Charge transfer with three strictly correlated electrons on 7 sites of a triangular lattice

A finite lattice model has three electrons, at most one per site. Along two unit vectors at 60°, the sites are A (1,0), B (2,0), C (0,1), D (2,1), E (1,2), F (0,3), G (1,3):

   A B
  C   D
     E
    F G

The Coulomb pair energy 36/r is rounded to w = 36, 21, 18, 14, 12 at squared distances r² = 1, 3, 4, 7, 9. For 0 ≤ x ≤ 0.9 the mean occupations are ρ = A 0.7, B 0.4, C 1 − x, D 0.1 + x, E 0.3, F 0.3, G 0.2. A plan is a mixture of configurations (lists of occupied sites) with these means, and V(x) is the least mean repulsion of any plan.

The pair energies are
   B  C  D  E  F  G
A 36 36 21 18 14 12
B    21 36 21 14 14
C       18 21 18 14
D          36 18 21
E             36 36
F                36

Lower bounds. For a potential u on the sites, let c be the least of repulsion minus summed u over the 35 configurations. Averaging over a plan gives V(x) ≥ c + Σ u_i ρ_i(x), a line of slope u_D − u_C. Each u below is optimal at the stated x, and a configuration that attains c is in brackets.
1. At x = 0, u = (44, 31, 33, 13, 13, 4, 0) has c = 93 − 108 = −15 (ABC) and Σuρ = 82.6 − 20x, so V ≥ 67.6 − 20x.
2. At x = 0.9, u = (25, 40, 7, 40, 22, 0, 1) has c = 93 − 105 = −12 (ABD) and Σuρ = 51.3 + 33x, so V ≥ 39.3 + 33x.
3. Lines 1 and 2 cross at x ≈ 0.53, where u = (34, 34, 22, 27, 15, 0, 1) has c = 75 − 83 = −8 (ABE) and Σuρ = 66.8 + 5x, so V ≥ 58.8 + 5x.
4. Lines 1 and 3 cross at x ≈ 0.35, where u = (37, 25, 25, 14, 14, 3, 0) has c = 75 − 76 = −1 (ABE) and Σuρ = 67.4 − 11x, so V ≥ 66.4 − 11x.
5. Lines 2 and 3 cross at x ≈ 0.70, where u = (34, 34, 22, 34, 22, 0, 1) has c = 75 − 90 = −15 (ABE) and Σuρ = 69.6 + 12x, so V ≥ 54.6 + 12x.
6. Lines 1 and 4 cross at x ≈ 0.13, where u = (37, 24, 26, 13, 13, 4, 0) has c = 64 − 65 = −1 (ABF) and Σuρ = 67.9 − 13x, so V ≥ 66.9 − 13x.
7. Lines 3 and 4 cross at x ≈ 0.48, where u = (34, 22, 22, 15, 15, 0, 1) has c = 75 − 71 = 4 (ABE) and Σuρ = 60.8 − 7x, so V ≥ 64.8 − 7x.
8. Lines 2 and 5 cross at x ≈ 0.73, where u = (19, 34, 7, 34, 22, 0, 1) has c = 75 − 75 = 0 (ABE) and Σuρ = 44.1 + 27x, so V ≥ 44.1 + 27x.
9. Lines 4 and 6 cross at x = 0.25, where u = (37, 25, 26, 14, 14, 4, 0) has c = 64 − 66 = −2 (ABF) and Σuρ = 68.7 − 12x, so V ≥ 66.7 − 12x.

Upper bounds. At both ends, and wherever the highest line changes, a plan attains it:
x = 0: 0.3 ACE + 0.3 BCF + 0.2 ACG + 0.1 ABC + 0.1 ACD costs 0.3·75 + 0.3·53 + 0.2·62 + 0.1·93 + 0.1·75 = 67.6.
Lines 1 and 6, x = 0.7/7 = 0.1: 0.3 ACE + 0.2 ACD + 0.2 BCF + 0.1 ABF + 0.1 ACG + 0.1 BCG costs 0.3·75 + 0.2·75 + 0.2·53 + 0.1·64 + 0.1·62 + 0.1·49 = 65.6.
Lines 6 and 9, x = 0.2: 0.3 ACE + 0.2 ACD + 0.2 BCG + 0.1 ABF + 0.1 ADF + 0.1 BCF costs 0.3·75 + 0.2·75 + 0.2·49 + 0.1·64 + 0.1·53 + 0.1·53 = 64.3.
Lines 9 and 4, x = 0.3: 0.2 ACD + 0.2 ACE + 0.2 ADF + 0.2 BCG + 0.1 ABF + 0.1 BCE costs 0.2·75 + 0.2·75 + 0.2·53 + 0.2·49 + 0.1·64 + 0.1·63 = 63.1.
Lines 4 and 7, x = 1.6/4 = 0.4: 0.3 ADF + 0.2 ACD + 0.2 BCG + 0.1 ABE + 0.1 ACE + 0.1 BCE costs 0.3·53 + 0.2·75 + 0.2·49 + 0.1·75 + 0.1·75 + 0.1·63 = 62.
Lines 7 and 3, x = 6/12 = 0.5: 0.3 ADF + 0.2 ACD + 0.2 BCE + 0.1 ABE + 0.1 ADG + 0.1 BCG costs 0.3·53 + 0.2·75 + 0.2·63 + 0.1·75 + 0.1·54 + 0.1·49 = 61.3.
Lines 3 and 5, x = 4.2/7 = 0.6: 0.3 ADF + 0.2 ADG + 0.2 BCE + 0.1 ABE + 0.1 ACD + 0.1 BCD costs 0.3·53 + 0.2·54 + 0.2·63 + 0.1·75 + 0.1·75 + 0.1·75 = 61.8.
Lines 5 and 8, x = 10.5/15 = 0.7: 0.3 ADF + 0.2 ADG + 0.2 BCD + 0.1 ABE + 0.1 ADE + 0.1 BCE costs 0.3·53 + 0.2·54 + 0.2·75 + 0.1·75 + 0.1·75 + 0.1·63 = 63.
Lines 8 and 2, x = 4.8/6 = 0.8: 0.2 ADE + 0.2 ADF + 0.2 ADG + 0.2 BCD + 0.1 ABE + 0.1 BDF costs 0.2·75 + 0.2·53 + 0.2·54 + 0.2·75 + 0.1·75 + 0.1·68 = 65.7.
x = 0.9: 0.3 ADE + 0.2 ADG + 0.2 BDF + 0.1 ABD + 0.1 ADF + 0.1 BCD costs 0.3·75 + 0.2·54 + 0.2·68 + 0.1·93 + 0.1·53 + 0.1·75 = 69.
Mixing neighbouring plans attains it in between, so V is exact throughout. Its greatest sag below its end-to-end chord is 7.08, and relative to that the largest gap was 64% with 2 lines, 28% with 3, 9.5% with 4, 6.1% with 5 to 7 and 0.71% with 8.

At a kink two potentials are optimal, so their difference stops a combination of counts n from fluctuating:
x | slope | in every optimal plan
0.1 | −20 → −13 | n(ABC) = 2
0.2 | −13 → −12 | n(BDE) = 1
0.3 | −12 → −11 | n(CF) = 1
0.4 | −11 → −7 | n(DEG) = 1
0.5 | −7 → 5 | n(BD) = 1
0.6 | 5 → 12 | n(DE) = 1
0.7 | 12 → 27 | n(AC) = 1
0.8 | 27 → 33 | n(ABD) = 2
For any bias b between 12 and 27, V(x) − bx is least at x = 0.7.